Slowest relaxation of a stirred mixture of 4 species

N particles react by
2A ⇌ C + D, k = 3 forward, 27 back
A + B ⇌ 2B, k = 3 forward, 3 back
2C ⇌ 2D, k = 2 forward, 2 back
at rates k·nn′/N, or k·n(n − 1)/N for like reactants. Bound the master equation's least nonzero decay rate Δ, over all compositions, as N → ∞.

All bounds are rounded outwards (lower ones down, upper ones up). The percentage width comes from the printed bounds.

Write dp/dt = −Hp/N. Detailed balance holds at A:B:C:D = 3:3:1:1, so H is similar to a sum of positive terms hᵢⱼ, one for each pair of particles. Two particles: H = [[6,−27], [−6,27]] on AA,CD; H = [[3,−6], [−3,6]] on AB,BB; H = [[4,−4], [−4,4]] on CC,DD; and H = 0 on any other pair. So a pair term has norm 33.

Upper bounds. The fractions obey a′ = −6a² − 3ab + 3b² + 54cd, b′ = 3ab − 3b², c′ = 3a² − 4c² − 27cd + 4d², d′ = 3a² + 4c² − 27cd − 4d². Near an equilibrium, linear observables are eigenfunctions up to an error of order 1/√N, so each nonzero eigenvalue x of the linearized dynamics is at least Δ. Among the species present, its matrix is minus the Jacobian. For absent species it is instead minus the rate matrix of one such particle in that background, which counts as lost when a reaction leaves two of them. For example, by composition A:B:C:D,
3:0:1:1 has [[36,0,−54,−54], [0,9,0,0], [−18,0,35,19], [−18,0,19,35]]/5, x(5x − 9)(5x − 16)(x − 18) = 0, so Δ ≤ 9/5.
3:3:1:1 has [[45,−9,−54,−54], [−9,9,0,0], [−18,0,35,19], [−18,0,19,35]]/8, x(x − 2)(4x² − 54x + 81) = 0, so Δ ≤ (27 − 9√5)/4 ≤ 1.719.

Lower bounds. H² sums products of pair terms that coincide (≥ 0), share one particle (T) or are disjoint (R ≥ 0). If T + tR ≥ κH for n particles and some fixed t, averaging over the n-subsets of N particles gives T + tR(n − 3)/(N − 3) ≥ κH(N − 2)/(n − 2). For large N the left side is at most H², so Δ ≥ κ/(n − 2). For n = 3, κ is the least generalized eigenvalue away from the zero mode. On the classes of connected states on which H acts, leaving out repeated spectra:
AAA,ACD: H = [[18,−27], [−18,27]], T = [[216,−324], [−216,324]], κ = 12
AAB,ABB,BBB,BCD: H = [[12,−6,0,−27], [−6,12,−18,0], [0,−6,18,0], [−6,0,0,27]], T = [[90,−90,108,−162], [−90,180,−378,162], [36,−126,270,0], [−36,36,0,0]], κ³ − 18κ² − 27κ + 540 = 0, κ = −5.414
AAC,CCD,DDD: H = [[6,−54,0], [−6,58,−12], [0,−4,12]], T = [[162,−1674,648], [−186,1922,−744], [24,−248,96]], κ(κ − 35) = 0, κ = 0
ABC,BBC: H = [[3,−6], [−3,6]], T = [[0,0], [0,0]], κ = 0
That proves nothing.
For n = 4, t = 1, κ is the least generalized eigenvalue away from the zero mode. On the classes of connected states on which H acts, leaving out repeated spectra:
AAAA,AACD,CCCC,CCDD,DDDD: H = [[36,−27,0,0,0], [−36,33,0,−108,0], [0,0,24,−4,0], [0,−6,−24,116,−24], [0,0,0,−4,24]], T + R = [[1080,−972,0,2916,0], [−1296,1620,2592,−12528,2592], [0,24,480,−528,96], [216,−696,−3168,10668,−3168], [0,24,96,−528,480]], (κ − 16)(κ³ − 135κ² + 4068κ − 28512) = 0, κ = 10.20
AAAB,AABB,ABBB,ABCD,BBBB,BBCD: H = [[27,−6,0,−27,0,0], [−9,24,−18,0,0,−27], [0,−12,27,0,−36,0], [−18,0,0,30,0,−6], [0,0,−9,0,36,0], [0,−6,0,−3,0,33]], T + R = [[594,−252,108,−648,0,324], [−378,648,−756,324,648,−648], [108,−504,1026,0,−1944,324], [−432,144,0,486,0,−324], [0,108,−486,0,1296,0], [108,−144,108,−162,0,324]], 7κ⁵ − 624κ⁴ + 17253κ³ − 146880κ² − 185652κ + 3779136 = 0, κ = −4.416
AAAC,ACCD,ADDD: H = [[18,−54,0], [−18,58,−12], [0,−4,12]], T + R = [[702,−2322,648], [−774,2570,−744], [72,−248,96]], κ² − 47κ + 96 = 0, κ = (47 − 5√73)/2
AABC,ABBC,BBBC,BCCD,BDDD: H = [[12,−6,0,−54,0], [−6,12,−18,0,0], [0,−6,18,0,0], [−6,0,0,58,−12], [0,0,0,−4,12]], T + R = [[252,−90,108,−1998,648], [−90,180,−378,324,0], [36,−126,270,0,0], [−222,36,0,1922,−744], [24,0,0,−248,96]], κ⁴ − 53κ³ + 603κ² + 513κ − 4320 = 0, κ = −2.753
AACC,AADD,CCCD,CDDD: H = [[10,−4,−81,0], [−4,10,0,−81], [−6,0,93,−12], [0,−6,−12,93]], T + R = [[372,−48,−5670,1296], [−48,372,1296,−5670], [−420,96,6510,−2136], [96,−420,−2136,6510]], (κ − 54)(41κ² − 3398κ + 1536) = 0, κ = 0.4545
ABCC,ABDD,BBCC,BBDD: H = [[7,−4,−6,0], [−4,7,0,−6], [−3,0,10,−4], [0,−3,−4,10]], T + R = [[24,−24,−48,48], [−24,24,48,−48], [−24,24,48,−48], [24,−24,−48,48]], κ²(17κ − 144) = 0, κ = 0
That proves nothing.

Lower bounds on Δ as n grows. Knabe's version uses only the n-particle gap ε and the pair term's norm, and the other columns are κ/(n − 2):
n | largest matrix | gap ε of H ≥ | Knabe (ε − 33)/(n − 2) | t = 0 | t = 1 | t = 100 | seconds
3 | 4 | 8 | none | fails (≈ −5.4) | fails (≈ −5.4) | fails (≈ −5.4) | 0.02
4 | 6 | 8 | none | fails (≈ −2.9) | fails (≈ −2.2) | fails (≈ −1.6) | 0.02
5 | 11 | 8.167 | none | fails (≈ −1.7) | fails (≈ −1.2) | fails (≈ −0.67) | 0.02
7 | 24 | 8.948 | none | fails (≈ −0.74) | fails (≈ −0.36) | 0.382 | 0.04
10 | 58 | 11.17 | none | fails (≈ −0.31) | 0.105 | 1.08 | 0.09
15 | 176 | 16.32 | none | fails (≈ −0.021) | 0.500 | 1.53 | 0.5

So 1.53 ≤ Δ ≤ 1.719, a width of 11% of the upper bound. A worst state (uncertified) at n = 15, t = 100 has mean composition 45:23:16:16%, against 37.5:37.5:12.5:12.5% for the best equilibrium above.